Relaxation rate of a facilitated spin chain with a softened constraint

In equilibrium the sites of an infinite chain independently hold 0 or 1, with probabilities 1/3 and 2/3. Site i is redrawn at rate 1 if at least one of the sets {i + 2} and {i − 2, i − 1} holds only 1's, and at rate 1/20 otherwise. Bound the generator's gap Δ.

All bounds are rounded outwards (lower ones down, upper ones up). The percentage width comes from the printed bounds, as does the percentage after “at least”, which is rounded down.

Minus the generator is H = Σhᵢ, where hᵢ = g(1 − average over site i), and the rate g depends on the context, which is written with a dot for that site. Comparison with independent sites gives Δ ≥ 1/20.

On 2 free sites (in parentheses) between fixed ones, the nonzero blocks of H are
00(00,01,10,11)00 (and 1 more with this spectrum): [[4,−2,−2,0], [−1,3,0,−2], [−1,0,3,−2], [0,−1,−1,2]]/60, eigenvalues 0, 1/20 (×2), 1/10
00(00,01,10,11)01 (and 4 more with this spectrum): [[42,−40,−2,0], [−20,22,0,−2], [−1,0,41,−40], [0,−1,−20,21]]/60, eigenvalues 0, 1/20, 1, 21/20
00(00,01,10,11)11 (and 4 more with this spectrum): [[4,−2,−2,0], [−1,3,0,−2], [−1,0,3,−2], [0,−1,−1,2]]/3, eigenvalues 0, 1 (×2), 2
01(00,01,10,11)00: [[4,−2,−2,0], [−1,3,0,−2], [−1,0,41,−40], [0,−1,−20,21]]/60, characteristic polynomial x(20x − 1)(1200x² − 1320x + 101), eigenvalues 0, 1/20, (33 − √786)/60, (33 + √786)/60
01(00,01,10,11)10 (and 2 more with this spectrum): [[42,−2,−40,0], [−1,41,0,−40], [−20,0,60,−40], [0,−20,−20,40]]/60, characteristic polynomial x(x − 1)(60x² − 123x + 44), eigenvalues 0, 0.462, 1, 1.59

On 3 free sites, the slowest blocks of H are
00(000,001,010,011,100,101,110,111)00 (and 1 more with this spectrum): [[6,−2,−2,0,−2,0,0,0], [−1,43,0,−2,0,−40,0,0], [−1,0,5,−2,0,0,−2,0], [0,−1,−1,42,0,0,0,−40], [−1,0,0,0,5,−2,−2,0], [0,−20,0,0,−1,23,0,−2], [0,0,−1,0,−1,0,42,−40], [0,0,0,−20,0,−1,−20,41]]/60, eigenvalues 0, 1/20, 0.0706, 0.0911, 0.128, …
00(000,001,010,011,100,101,110,111)01 (and 1 more with this spectrum): [[44,−40,−2,0,−2,0,0,0], [−20,62,0,−2,0,−40,0,0], [−1,0,43,−40,0,0,−2,0], [0,−1,−20,61,0,0,0,−40], [−1,0,0,0,43,−40,−2,0], [0,−20,0,0,−20,42,0,−2], [0,0,−1,0,−1,0,42,−40], [0,0,0,−20,0,−1,−20,41]]/60, characteristic polynomial x(20x − 1)(x − 1)(20x − 21)(60x² − 123x + 44)(600x² − 1290x + 503), eigenvalues 0, 1/20, 0.462, 0.512, 1, …

Upper bounds. A test function Σₓe^(ikx)uₓ gives Δ ≤ f/S, its Dirichlet form over its variance, per site. Below, [w] is 1 where the string w occurs and 0 elsewhere. For u = [010] at k = π, f sums probability × rate × |change|² over one direction of each move that contributes: 0(1→0)00 2/81 × 1/60 × 1; 0(1→0)01 4/81 × 1/3 × 1; 0(1→0)10 4/81 × 1/60 × 1; 01(1→0)00 4/243 × 1/60 × 1; 01(1→0)01 8/243 × 1/3 × 1; 01(1→0)10 8/243 × 1/60 × 4; 01(1→0)11 16/243 × 1/3 × 1; 11(1→0)10 16/243 × 1/3 × 1. S is the Fourier sum of the covariances at all distances, and both come from unrounded values. The best few distinct bounds from each length of string, with k the best multiple of π/2 or π/3 for each u:
u | mean | covariance at distance 0, 1, … | k | S | f | Δ ≤
[0] | 1/3 | 2/9 | 0 | 2/9 | 89/486 | 89/108
[01] | 2/9 | 14/81, −4/81 | π | 22/81 | 1751/7290 | 0.885
[11] | 4/9 | 20/81, 8/81 | 0 | 4/9 | 524/1215 | 131/135
[000] | 1/27 | 26/729, 8/729, 2/729 | 0 | 46/729 | 421/7290 | 421/460
[010] | 2/27 | 50/729, −4/729, 8/729 | π | 74/729 | 547/7290 | 547/740
[0000] | 1/81 | 80/6561, 26/6561, 8/6561, 2/6561 | 0 | 152/6561 | 658/32805 | 329/380
[00000] | 1/243 | 242/59049, 80/59049, 26/59049, 8/59049, … | 0 | 158/19683 | 0.006959 | 0.867
[000000] | 1/729 | 0.00137, 0.000455, 80/531441, 26/531441, … | 0 | 0.002717 | 0.002411 | 0.888
Optimizing u on 2, 3, 7, 9 sites (2, 4, 64, 256 parameters, 0.4 s) gives Δ ≤ 0.812, 0.574, 0.375, 0.352 at k = 0, π, π, π.

Lower bounds. Let εₘ be the least nonzero level of m consecutive terms with the worst fixed boundary. Terms more than 2 apart commute, so their products are ≥ 0, and ‖h‖ ≤ 1. Squaring the block and adding its translates, as Knabe did, then gives Δ ≥ (mεₘ − 2²)/(m − 2), which no length below makes positive. More flexibly, a semidefinite program makes Σᵢⱼhᵢhⱼ/(m − |i − j|) − γΣhᵢ/m + Y⊗1 − 1⊗Y ≥ 0 on the block, where Y acts on the excited states of m − 1 terms, within each class of strings that they connect. Over all translates Y cancels and only distant products are missing, so H² ≥ γH and Δ ≥ γ.
m | largest matrix | εₘ ≥ | that boundary | unknowns in Y | γ | seconds
3 | 8 | 1/20 | 00…00 | 96 | fails (≈ −0.011) | 0.03
4 | 16 | 0.0737 | 00…00 | 448 | 0.0651 | 0.1
5 | 32 | 0.0741 | 00…00 | 1920 | 0.156 | 2
6 | 64 | 0.1003 | 00…00 | 7936 | 0.157 | 82
7 | 128 | 0.1007 | 00…00 | – | not run | 0.09
8 | 256 | 0.1273 | 00…00 | – | not run | 0.6

What mattered at m = 5. Each version of that inequality is limited by a worst block state (uncertified), whose products at distance 0, 1, … add up to about the best γ, in units of its energy. With Y = 0 it has 5, 6, 27, 14, 48% of its energy on successive terms, whereas Y forces equal shares.
version | % of its energy in the leading contexts | products by distance | γ
Y = 0 | 11·00: 42, 11·10: 23, 01·00: 10, 00·00: 8, the rest: 17 | 0.737, −0.275, −0.531, 0.043, 0.025 | none
no products beyond distance 2 | 11·10: 16, 01·11: 15, 01·10: 12, 01·01: 11, the rest: 46 | 0.6810, −0.1215, −0.4891 | 0.0703
full | 01·10: 40, 00·10: 20, 01·00: 20, 00·00: 10, the rest: 10 | 0.138, −0.010, −0.035, 0.001, 0.062 | 0.156

So 0.157 ≤ Δ ≤ 0.352, a width of 55% of the upper bound. The level ε₈ ≤ 0.1274, with <1, 20, 1, 23, 1, 26, 2, 27% of its energy on successive terms (averaged over its degenerate states), lies at least 18% below Δ: the ends put it inside the bulk gap.